Stark shift of 2,5-dihydrothiophene at 8 kV/cm

Treat 2,5-dihydrothiophene (SMILES C1=CCSC1) as a rigid rotor with principal axes a, b and c, ignoring nuclear spin. Its calculated dipole (B3LYP/def2-SVPD) is 1.82 D along the a axis. With no angular momentum about the field, a state is a function of the field's direction n = (x, y, z) in the frame (a, b, c). In GHz, with its rounded rotational constants, a coupling of 0.5034 per D·kV/cm and L = −i n×∇ on the unit sphere,

H = 6.57 L_x² + 4.72 L_y² + 2.84 L_z² − 7.33x.

Bound its lowest eigenvalue E, and how well 8 kV/cm orients the dipole. All claims are about this model, not about experiment.

Bounds, including derived ones and any figure marked "at least", are rounded outwards (lower ones down, upper ones up). Gaps and percentages come from the printed bounds.

The field term alone gives E ≥ −7.33. To use the kinetic energy, take Barta's bound E ≥ min Hψ/ψ with ψ = exp(k·n). The linear part of this local energy is (7.56k_x − 7.33)x, when k_y = k_z = 0, and the rest is −6.57(n×k)_x² − 4.72(n×k)_y² − 2.84(n×k)_z². Cancelling the linear part, with k ≈ (0.97, 0, 0), proves E ≥ −4.44. The better choice k = (0.66, 0, 0) has

Hψ/ψ ≈ −2.3404x − 1.2371y² − 2.056z².

Add 2.057(x² + y² + z² − 1), which is zero, and complete the squares:

2.057(x − 0.5689)² + 0.8199y² + 0.000968z² − 2.7227.

Done in exact fractions, this gives E ≥ −2.723.

From above, k = (0.82, 0, 0) has |⟨n⟩| = coth 2|k| − 1/(2|k|) = 0.468443, with |k| = 0.820000, and energy (0.468443/0.820000)(3.78·0.82² − 7.33·0.82). Hence E ≤ −1.981.

For a convergent ladder, keep the spherical harmonics up to J, and within the rest replace the field term by its minimum, −7.33. That lowers H and leaves only shell J + 1 coupled; higher shells lie above 2.84(J + 2)(J + 3) − 7.33. At J = 0 the coupled levels solve E = −7.33²/[3(0.230 − E)], the rest of shell 1 lies at 2.080 and 3.960, and the bound is the least of all these.

J | lower | Ritz (upper) | gap/|E| | time
0 | −4.2 | 0 | 210% | 4 ms
1 | −2.05 | −1.89 | 8.0% | 4 ms
2 | −1.9985 | −1.9968 | 0.085% | 4 ms
3 | −1.9981552 | −1.9981489 | 0.00032% | 5 ms
4 | −1.9981546 | −1.9981545 | 5.0×10⁻⁶% | 6 ms

So the exponentials miss E by 36% from below and 0.86% from above, and the ladder passes them at J = 1 and J = 2. Second-order perturbation theory, −(7.33²/7.56)/3 = −2.369, is too low by at least 0.37. Harmonic libration about the field, with quanta 6.452 and 8.318, gives half their sum less 7.33, or 0.055, too high by at least 2.0.

E is concave in the field, and its slope against the relative field is −7.33⟨cos⟩, for the angle between dipole and field. At 7.92 and 8.08 kV/cm it is at least −1.96354 and −2.03297, against at most −1.99815 midway. So (−1.96354 + 1.99815)/0.01 ≤ 7.33⟨cos⟩ ≤ (−1.99815 + 2.03297)/0.01, and for 2,5-dihydrothiophene ⟨cos⟩ lies in [0.4721, 0.4751]. The next eigenvalue of this H, 7.56 above E without a field, lies in [8.571080, 8.571082] by the last row's matrices, which is 10.5692 to 10.5693 above it.

Gaps and ratios use the printed bounds unless stated. Intermediate decimals and uncertified values are each rounded from full precision. The comparisons with E use the table's best bounds, which are tighter than the worked exponentials'.